Lower bounds from smaller clusters, for charges (−1, −2, +5, −2) of masses (2, 2, 1.5, 1) in a plane

Four point charges move in a continuous plane, with H = Σ pᵢ²/2mᵢ + Σᵢ<ⱼ qᵢqⱼ/rᵢⱼ and ħ = 1. Particles 1 to 4 have charges −1, −2, +5, −2 and masses 2, 2, 1.5, 1. E is the bottom of the spectrum, at zero total momentum. Labels such as 13 name groups of particles. Bound E by splitting H.

Bounds are rounded outwards (lower ones down, upper ones up). Gaps, and percentages of them, come from the printed numbers.

If H is split into pieces, E is at least the sum of their ground energies. An attraction −g/r with kinetic energy νk²/2, where the momentum k is conjugate to the separation, has the ground energy −2g²/ν. An isolated pair has ν = 1/mᵢ + 1/mⱼ:
attracting pairs | g | ν | energy alone
13 | 5 | 7/6 | −300/7
23 | 10 | 7/6 | −171.4
34 | 10 | 5/3 | −120

Drop the repulsions (12, 14, 24) and divide each particle's kinetic energy equally among its attractions. Rounded down, the pairs get ν₁₃ = ν₂₃ = 13/18; ν₃₄ = 11/9, so E ≥ −2[25/(13/18) + 100/(13/18) + 100/(11/9)] ≥ −509.80. Better, particle 3 gives 0.05 to 13, 0.85 to 23 and 0.1 to 34. Then ν₁₃ = 8/15; ν₂₃ = ν₃₄ = 16/15, and E ≥ −2[25/(8/15) + 2 × 100/(16/15)] = −468.75.

At zero total momentum p₁ can be eliminated, and any combination Σcₙpₙ with cⱼ − cᵢ = 1 (and c₁ = 0) is conjugate to the separation of i and j. A semidefinite program picks
k₁₃ = 0.84p₂ + p₃ + 0.83p₄, ν₁₃ = 0.885
k₂₃ = −0.58p₂ + 0.42p₃ + 0.08p₄, ν₂₃ = 1.092
k₃₄ = −0.06p₂ − 0.24p₃ + 0.76p₄, ν₃₄ = 1.509
To three decimals, Σνk² is 0.997p₂² + 1.165p₃² + 1.488p₄² + 0.998p₂·p₃ + 0.995p₂·p₄ + 0.992p₃·p₄, and twice the kinetic energy is p₂² + 1.167p₃² + 1.5p₄² + p₂·p₃ + p₂·p₄ + p₃·p₄. Unrounded, the latter minus the former is positive semidefinite. So E ≥ −2[25/0.885 + 100/1.092 + 100/1.509] ≥ −372.19.

A triple can also keep part of a repulsion. Each takes a positive part of the kinetic form, which fixes its three ν (rounded here, with their shares of the isolated values; the rest of each is spent in triples that lack that pair). Its energy is at least inf (hφ)/φ for its Hamiltonian h and any φ > 0 (Barta). Here log φ is a polynomial of 255 terms in compactified distances, and Bernstein expansions verify the infimum. With optimized shares:
123: potential −2.75/r₁₃ − 3.2/r₂₃ + 2/r₁₂, with ν₁₃ = 0.5608 (48%), ν₂₃ = 0.3802 (33%), ν₁₂ = 0.3299 (33%). Its pair 23 alone would have −53.87, and the triple is above −59.628.
134: potential −2.25/r₁₃ − 2.6/r₃₄ + 2/r₁₄, with ν₁₃ = 0.4634 (40%), ν₃₄ = 0.4665 (28%), ν₁₄ = 0.3982 (27%). Its pair 34 alone would have −28.98, and the triple is above −32.291.
234: potential −6.8/r₂₃ − 7.4/r₃₄ + 4/r₂₄, with ν₂₃ = 0.7813 (67%), ν₃₄ = 1.1808 (71%), ν₂₄ = 0.8867 (59%). Its pair 23 alone would have −118.4, and the triple is above −156.698.
So E ≥ −59.628 − 32.291 − 156.698 ≥ −248.62.

From above, 200 correlated Gaussians give E ≤ −243.02, in ball arithmetic. Relative to that energy:
pieces | E ≥ | gap | seconds
pairs, equal shares | −509.80 | 110% | –
pairs, tuned shares | −468.75 | 93% | –
pairs, mixed momenta | −372.19 | 53% | 0.02
triples | −248.62 | 2.3% | 98
Thus −248.62 ≤ E ≤ −243.02, from the row for triples. Triples close 96% of the gap that pairs leave.

The rest is uncertified. The triples' own trial energies add up to −246.74, so up to about 34% of their gap comes from bounding them, and the rest from the splitting. With the repulsions dropped, the best triples would give about −365. In the Gaussian state the repulsion is 18.3 (12), 15.2 (14) and 55.6 (24), or 69% of the pairs' gap of 129.17. Each triple's mean in that state exceeds its bound. The last column is the loss, relative to |E|, of the best splitting without that triple and its copies.
triple | mean | excess, over all copies | loss without it
123 | −57.866 | 1.762 | 10%
134 | −30.527 | 1.764 | 7.5%
234 | −154.628 | 2.070 | 28%

The relaxations' optimal ⟨1/r⟩, beside the Gaussian state's:
pairs | coupling | pairs' optimum | triples' optimum | Gaussians
12 | +2 | dropped | 9.2 | 9.13
13 | −5 | 22.6 | 12 | 10.8
14 | +2 | dropped | 7.2 | 7.58
23 | −10 | 36.6 | 32 | 32.5
24 | +4 | dropped | 13 | 13.9
34 | −10 | 26.5 | 20 | 19.7